Charge transfer with three strictly correlated electrons on 6 sites of a simple cubic lattice

A finite lattice model has three electrons, at most one per site. The sites are A (0,0,0), B (1,0,0), C (2,0,0), D (0,1,0), E (1,1,0), F (1,1,1). The Coulomb pair energy 60/r is rounded to w = 60, 42, 35, 30, 27 at squared distances r² = 1, 2, 3, 4, 5. For 0 ≤ x ≤ 0.8 the mean occupations are ρ = A 0.9 − x, B 0.2 + x, C 0.1 + x, D 0.5, E 0.3, F 1 − x. A plan is a mixture of configurations (lists of occupied sites) with these means, and V(x) is the least mean repulsion of any plan.

The pair energies are
   B  C  D  E  F
A 60 30 60 42 35
B    60 42 60 42
C       27 42 35
D          60 42
E             60

Lower bounds. For a potential u on the sites, let c be the least of repulsion minus summed u over the 20 configurations. Averaging over a plan gives V(x) ≥ c + Σ u_i ρ_i(x), a line of slope u_B + u_C − u_A − u_F. Each u below is optimal at the stated x, and a configuration that attains c is in brackets.
1. At x = 0, u = (48, 37, 0, 37, 37, 23) has c = 137 − 108 = 29 (ABF) and Σuρ = 103.2 − 34x, so V ≥ 132.2 − 34x.
2. At x = 0.8, u = (11, 59, 11, 0, 33, 8) has c = 162 − 103 = 59 (ABE) and Σuρ = 40.7 + 51x, so V ≥ 99.7 + 51x.
3. Lines 1 and 2 cross at x ≈ 0.38, where u = (28, 40, 3, 17, 14, 0) has c = 137 − 68 = 69 (ABF) and Σuρ = 46.2 + 15x, so V ≥ 115.2 + 15x.
4. Lines 1 and 3 cross at x ≈ 0.35, where u = (48, 37, 0, 37, 34, 20) has c = 137 − 105 = 32 (ABF) and Σuρ = 99.3 − 31x, so V ≥ 131.3 − 31x.
5. Lines 2 and 3 cross at x ≈ 0.43, where u = (11, 48, 11, 0, 22, 8) has c = 137 − 67 = 70 (ABF) and Σuρ = 35.2 + 40x, so V ≥ 105.2 + 40x.

Upper bounds. At both ends, and wherever the highest line changes, a plan attains it:
x = 0: 0.4 ADF + 0.3 AEF + 0.1 ABF + 0.1 ACF + 0.1 BDF costs 0.4·137 + 0.3·137 + 0.1·137 + 0.1·100 + 0.1·126 = 132.2.
Lines 1 and 4, x = 0.9/3 = 0.3: 0.4 BDF + 0.3 ACE + 0.1 ABF + 0.1 ACF + 0.1 ADF costs 0.4·126 + 0.3·114 + 0.1·137 + 0.1·100 + 0.1·137 = 122.
Lines 4 and 3, x = 16.1/46 = 0.35: 0.45 BDF + 0.3 ACE + 0.1 ABF + 0.1 ACF + 0.05 ACD costs 0.45·126 + 0.3·114 + 0.1·137 + 0.1·100 + 0.05·117 = 120.45.
Lines 3 and 5, x = 10/25 = 0.4: 0.4 BDF + 0.3 ACE + 0.1 ABF + 0.1 ACF + 0.1 BCD costs 0.4·126 + 0.3·114 + 0.1·137 + 0.1·100 + 0.1·129 = 121.2.
Lines 5 and 2, x = 5.5/11 = 0.5: 0.3 ACE + 0.3 BDF + 0.2 BCD + 0.1 ABF + 0.1 BCF costs 0.3·114 + 0.3·126 + 0.2·129 + 0.1·137 + 0.1·137 = 125.2.
x = 0.8: 0.5 BCD + 0.3 BCE + 0.1 ABF + 0.1 BCF costs 0.5·129 + 0.3·162 + 0.1·137 + 0.1·137 = 140.5.
Mixing neighbouring plans attains it in between, so V is exact throughout. Its greatest sag below its end-to-end chord is 15.38, and relative to that the largest gap was 11% with 2 lines and 5.0% with 3 or 4.

At a kink two potentials are optimal, so their difference stops a combination of counts n from fluctuating:
x | slope | in every optimal plan
0.3 | −34 → −31 | n(EF) = 1
0.35 | −31 → 15 | n(BC) = 1
0.4 | 15 → 40 | n(AD) = 1
0.5 | 40 → 51 | n(BE) = 1
For any bias b between −31 and 15, V(x) − bx is least at x = 0.35.